Closed-form bounds for a 16-site piece of the square lattice in the Hubbard model

The sites, with one orbital each, lie on a square grid:

 1   2   3
 4   5   6   7
     8       9  10
    11  12  13  14
    15  16

The 20 nearest-neighbour bonds are 1–2–3, 4–5–6–7, 9–10, 11–12–13–14, 15–16, 1–4, 2–5, 3–6, 5–8, 7–9, 8–11, 9–13, 10–14, 11–15 and 12–16. The Hamiltonian is H = −t Σ hᵢⱼ + U Σ nᵢ↑nᵢ↓, where hᵢⱼ = Σσ (c†ᵢσ cⱼσ + h.c.) hops along a bond. Here t = 1 and U = 3, so energies are in units of t.

We bracket E₀, the lowest energy of this finite lattice model with 16 electrons, from the bond graph and its spectrum. Working figures are rounded, while bounds come from interval arithmetic.

Bounds are rounded outwards (lower ones down, upper ones up), and working figures to the nearest. Gaps and percentages come from the printed bounds, and a percentage after “at least” is rounded down.

The graph is bipartite, with the eight sites 1, 3, 5, 7, 10, 11, 13 and 16 on one sublattice and eight on the other, so by Lieb's theorem the ground state has spin 0. Its adjacency matrix A has no zero eigenvalues, and the eigenvalues are ±x, where y = x² solves y⁸ − 20y⁷ + 149y⁶ − 515y⁵ + 852y⁴ − 666y³ + 231y² − 31y + 1 = 0. So x = 2.6624, 2.3674, 2.0179, 1.2823, 0.9583, 0.6401, 0.4655 and 0.2148. Dropping the repulsion gives E₀ ≥ −2Σx ≥ −21.218.

Langer and Mattis's bound splits H − 12 by spin, into two copies of Tσ + 0.75Σsᵢ(nᵢσ − ½), where Tσ is one spin's hopping and sᵢ = 2nᵢ,−σ − 1 = ±1 is conserved. With s the diagonal matrix of those signs, each is at least −½tr√(A² + 0.5625 − 0.75(As + sA)). Changing sign on one sublattice reverses only the last term, so by concavity it can be dropped:
E₀ ≥ 12 − tr√(A² + 0.5625) ≈ 12 − 2(2.7660 + 2.4834 + 2.1528 + 1.4855 + 1.2169 + 0.9860 + 0.8827 + 0.7802) = −13.5070, and the certified bound is E₀ ≥ −13.507.

Counting closed walks avoids the eigenvalues. From tr A² = 40, Jensen's inequality gives E₀ ≥ 12 − 16√(5/2 + 0.5625) ≥ −16.000. The graph has 20 bonds, 33 two-bond paths, 53 three-bond paths, 10 three-armed stars, four 4-cycles, 11 tailed 4-cycles and one 6-cycle, so tr A⁴ = 2×20 + 4×33 + 8×4 = 204 and tr A⁶ = 2×20 + 12×33 + 6×53 + 12×10 + 48×4 + 12×11 + 12×1 = 1210. The Gauss rule with these moments of y = x² has nodes at the roots of 26y² − 175y + 106, 0.673 and 6.058, with weights 10.571 and 5.429. It can only overestimate √(y + 0.5625), whose fourth derivative is negative, so E₀ ≥ −13.719, which recovers 91% of the 2.493 that Jensen lost.

For upper bounds, let the two spins fill the negative levels of −A with opposite staggered potentials ±Δ. At Δ = 1, with ω = √(x² + Δ²), each eigenvalue ±x contributes −x²/ω to the hopping energy and Δ/ω to the total staggered moment.

x | eigenvalues | ω | x²/ω | Δ/ω
2.6624 | 2 | 2.844 | 2.492 | 0.352
2.3674 | 2 | 2.570 | 2.181 | 0.389
2.0179 | 2 | 2.252 | 1.808 | 0.444
1.2823 | 2 | 1.626 | 1.011 | 0.615
0.9583 | 2 | 1.385 | 0.663 | 0.722
0.6401 | 2 | 1.187 | 0.345 | 0.842
0.4655 | 2 | 1.103 | 0.196 | 0.907
0.2148 | 2 | 1.023 | 0.045 | 0.978

The hopping energy is −17.482, and the moment per site is m = 0.6561. Each site's double occupancy is (1 − mᵢ²)/4, and uneven moments only lower the total, so this spin-density wave's repulsion is at most 12(1 − m²) ≈ 6.834, and E₀ ≤ −10.648. A self-consistent unrestricted determinant reaches −10.678, with |n↑ − n↓| = 0.72 (10, 14, 15, 16), 0.70 (4), 0.68 (1, 3), 0.64 (7, 8), 0.63 (2), 0.60 (9, 11, 12, 13), 0.56 (6) and 0.54 (5) on the sites in brackets.

The free determinant Φ can also be mixed with Σ(nᵢ↑ − ½)(nᵢ↓ − ½)Φ. Φ's bond orders pᵢⱼ = (sign A)ᵢⱼ are 0.631 (1–2), 0.575 (1–4), 0.725 (2–3), 0.073 (2–5), 0.471 (3–6), 0.590 (4–5), 0.530 (5–6), 0.518 (5–8), 0.516 (6–7), 0.733 (7–9), 0.723 (8–11), 0.426 (9–10), 0.321 (9–13), 0.727 (10–14), 0.321 (11–12), 0.431 (11–15), 0.740 (12–13), 0.417 (12–16), 0.418 (13–14) and 0.723 (15–16). Before rounding, they have Σp⁴ = 2.707 over all pairs and Σp³ = 3.866 over bonds. By Wick's theorem the new state has norm² v = (16 + 2×2.707)/16 = 1.338, and lies (21.217 + 2×3.866)/(4v) = 5.409 above Φ. This two-state mixture has about −9.217 + 2.7045 − √(2.7045² + 9v), and gives E₀ ≤ −10.912.

A product of singlets puts the two-electron ground state on 1–4, 2–3, 5–8, 6–7, 9–13, 10–14, 11–15 and 12–16 (1.5 − √6.25 = −1.0000 each). The other 12 bonds average to zero, so E₀ ≤ −8.000.

With the two-state mixture, −13.507 ≤ E₀ ≤ −10.912, a gap of 24% of that state's binding energy from separate sites. A matrix-product state of bond dimension 200 reaches −11.987, so at least 41% of that gap is on the upper side. The ground state is also a trial state at any other U′, with energy E₀ + (U′ − 3)D, where D = Σ⟨nᵢ↑nᵢ↓⟩. Langer and Mattis's bound is −17.860 at U′ = 1 and −8.807 at U′ = 7, so (−8.807 + 11.987)/4 ≤ D ≤ (−11.987 + 17.860)/2. The mean double occupancy D/16 therefore lies between 0.049 and 0.184.